A moment hierarchy for spins 5/2 on a polyhedron of 12 triangles and 6 quadrilaterals

All 14 sites have spin s = 5/2. H = Σ J Sᵢ·Sⱼ over 30 bonds:
J = 1 on the path 1–2–…–14, 1–6, 1–12, 2–4, 2–11, 2–12, 3–6, 4–10, 4–11, 5–10, 6–9, 6–13, 7–14, 8–10, 8–11, 8–14, 11–14, 12–14
It has 7.8×10¹⁰ states and 12 site symmetries. Enclose its ground-state energy E₀.

Bounds, including those in the coupled state's steps, are rounded outwards (lower ones down, upper ones up). Gaps and percentages come from the printed bounds.

Luttinger–Tisza. As a matrix, J + diag(μ) ⪰ 0 for μ = 2.5 on {1,3,5,7,9,13}, 2 on {2,4,8,10,12,14}, 6 on {6} and 4.5 on {11}. Then H + ½Σ μSᵢ² is a sum of squares, and E₀ ≥ −½Σ μ s(s+1) = −½(6×2.5×8.75 + 6×2×8.75 + 6×8.75 + 4.5×8.75) ≥ −164.07. With s² instead, unentangled states have ⟨H⟩ ≥ −117.19.

Or split H into solvable pieces and their symmetry images, and add up the minima. S(A) sums the spins on the sites A:
  S₆·S(1,3,5,7,9,13) ≥ −(5/2)×(15 + 1) = −40
  S₁₁·S(2,4,8,10,12,14) ≥ −(5/2)×(15 + 1) = −40
  0.5 S(1,2,12)² ≥ 0.5×(1/2)×(3/2) = 0.375; likewise S(2,3,4)², S(4,5,10)², S(7,8,14)², S(8,9,10)² and S(12,13,14)²
Subtract the squares' s(s+1) terms, 9×8.75 = 78.75. So E₀ ≥ −40 − 40 + 6×0.375 − 78.75 = −156.5. Luttinger–Tisza's optimum would make S₆·S(1,3,5,7,9,13) ≈ −52, below its minimum.

From above, couple spins of sizes a and b to c (a ⊗ b → c), step by step. In a coupled state Sᵢ acts as gᵢS(A) (projection theorem), with g = 1 at first. Joining A to B adds the energy K times the product S(A)·S(B), where K = Σ J gᵢgⱼ over the bonds between them:
  Align S(1,3,5,7,9,13) to 15: g = 1/6.
  Align S(2,10,14) to 15/2: g = 1/3.
  Align S(4,8,12) to 15/2: g = 1/3.
  S(1,3,5,7,9,13) with S₆, 15 ⊗ 5/2 → 25/2: product (168.75 − 240 − 8.75)/2 = −40, K = 6×1×(1/6) = 1, energy −40; g scales by (240 − 40)/168.75 = 32/27 and −5/27.
  S(2,10,14) with S(4,8,12), 15/2 ⊗ 15/2 → 11: product (132 − 63.75 − 63.75)/2 = 2.25, K = 6×1×(1/3)×(1/3) = 2/3, energy 1.5; g scales by 1/2 and 1/2.
  S(1,3,5,6,7,9,13) with S₁₁, 25/2 ⊗ 5/2 → 15: product (240 − 168.75 − 8.75)/2 = 31.25, K = 0, energy 0; g scales by (168.75 + 31.25)/240 = 5/6 and 1/6.
  S(1,3,5,6,7,9,11,13) with S(2,4,8,10,12,14), 15 ⊗ 11 → 4: product (20 − 240 − 132)/2 = −176, K = 12×1×(40/243)×(1/6) + 6×1×(1/6)×(1/6) = 241/486, energy < −87.27.
So E₀ ≤ −40 + 1.5 − 87.27 = −125.77, with S = 4.

Matrix-product states of spin 3 keeping 10, 30, 100 and 300 multiplets (37 s) certify E₀ ≤ −125.14, −128.93, −129.97 and −130.07. From below, minimize ⟨H⟩ over moments that obey ⟨O†O⟩ ≥ 0 for O in a growing span of operators, and two commutator conditions that any ground state meets. Quadratics are Sᵢ·Sⱼ, Sᵢ×Sⱼ and the symmetric traceless tensors SᵢᵃSⱼᵇ (also with i = j). Gaps are relative to the best trial energy, −130.07:
  the identity and the 14 spins, which is Luttinger–Tisza with the best μ (14 moments, <0.1 s): E₀ ≥ −164.07, gap 26%
  + quadratics on the 30 bonds (163 moments, <0.1 s): E₀ ≥ −133.44, gap 2.6%
  + quadratics on 78 pairs within distance 2 (420 moments, 0.3 s): E₀ ≥ −131.37, gap 1.0%
  + quadratics on all 91 pairs (422 moments, 0.4 s): E₀ ≥ −131.21, gap 0.88%
  + ⟨[H, Sᵢ·Sⱼ×Sₖ]⟩ = 0 (422 moments, 0.6 s): E₀ ≥ −131.18, gap 0.85%
  + ⟨[O†, [H, O]]⟩ ≥ 0 (422 moments, 2 s): E₀ ≥ −131.02, gap 0.73%
  + Sᵢ(Sⱼ·Sₖ) and Sᵢ·Sⱼ×Sₖ on connected sites (3624 moments, 21 s): E₀ ≥ −130.26, gap 0.15%
So −9.305 ≤ E₀/14 ≤ −9.290. Entanglement gains at least −117.19 + 130.07 = 12.88, and the enclosure's width, 0.19, is 1.5% of that.

The quadratics gain 32.86 in reaching −131.21. That bound falls to −134.32 (9% of the gain lost) without Sᵢ·Sⱼ, falls to −155.17 (73% of the gain lost) without Sᵢ×Sⱼ and barely changes without the tensors.

Uncertified mean ⟨Sᵢ·Sⱼ⟩ in the last relaxation (trial state in brackets), for 66 of the 91 pairs:
  distance 1: −5.57 (−5.68) on 12 pairs like 1–2, −6.49 (−6.49) on 6 pairs like 1–6, 1.05 (1.38) on 6 pairs like 2–4, −5.12 (−5.22) on 6 pairs like 2–11
  distance 2: 5.95 (5.96) on 6 pairs like 1–3, −4.39 (−4.51) on 12 pairs like 1–4, 5.73 (5.73) on 6 pairs like 1–5
  distance 3: −4.57 (−4.65) on 12 pairs like 1–8
The pieces' gap of 20% arises as the trial state's unrounded correlations give S₆·S(1,3,5,7,9,13) ≈ −38.9 against −40, S₁₁·S(2,4,8,10,12,14) ≈ −31.3 against −40 and 0.5 S(1,2,12)² ≈ 3.2 against 0.375.

With ⟨H⟩ at most the trial energy, quadratics and commutators certify that in any ground state ⟨Sᵢ·Sⱼ⟩, averaged over the 6 pairs like 2–4, is in [−1.23, 3.18], which leaves its sign open. Likewise 4.3 ≤ S(S+1) ≤ 30.2, so the total spin is between 2 and 5.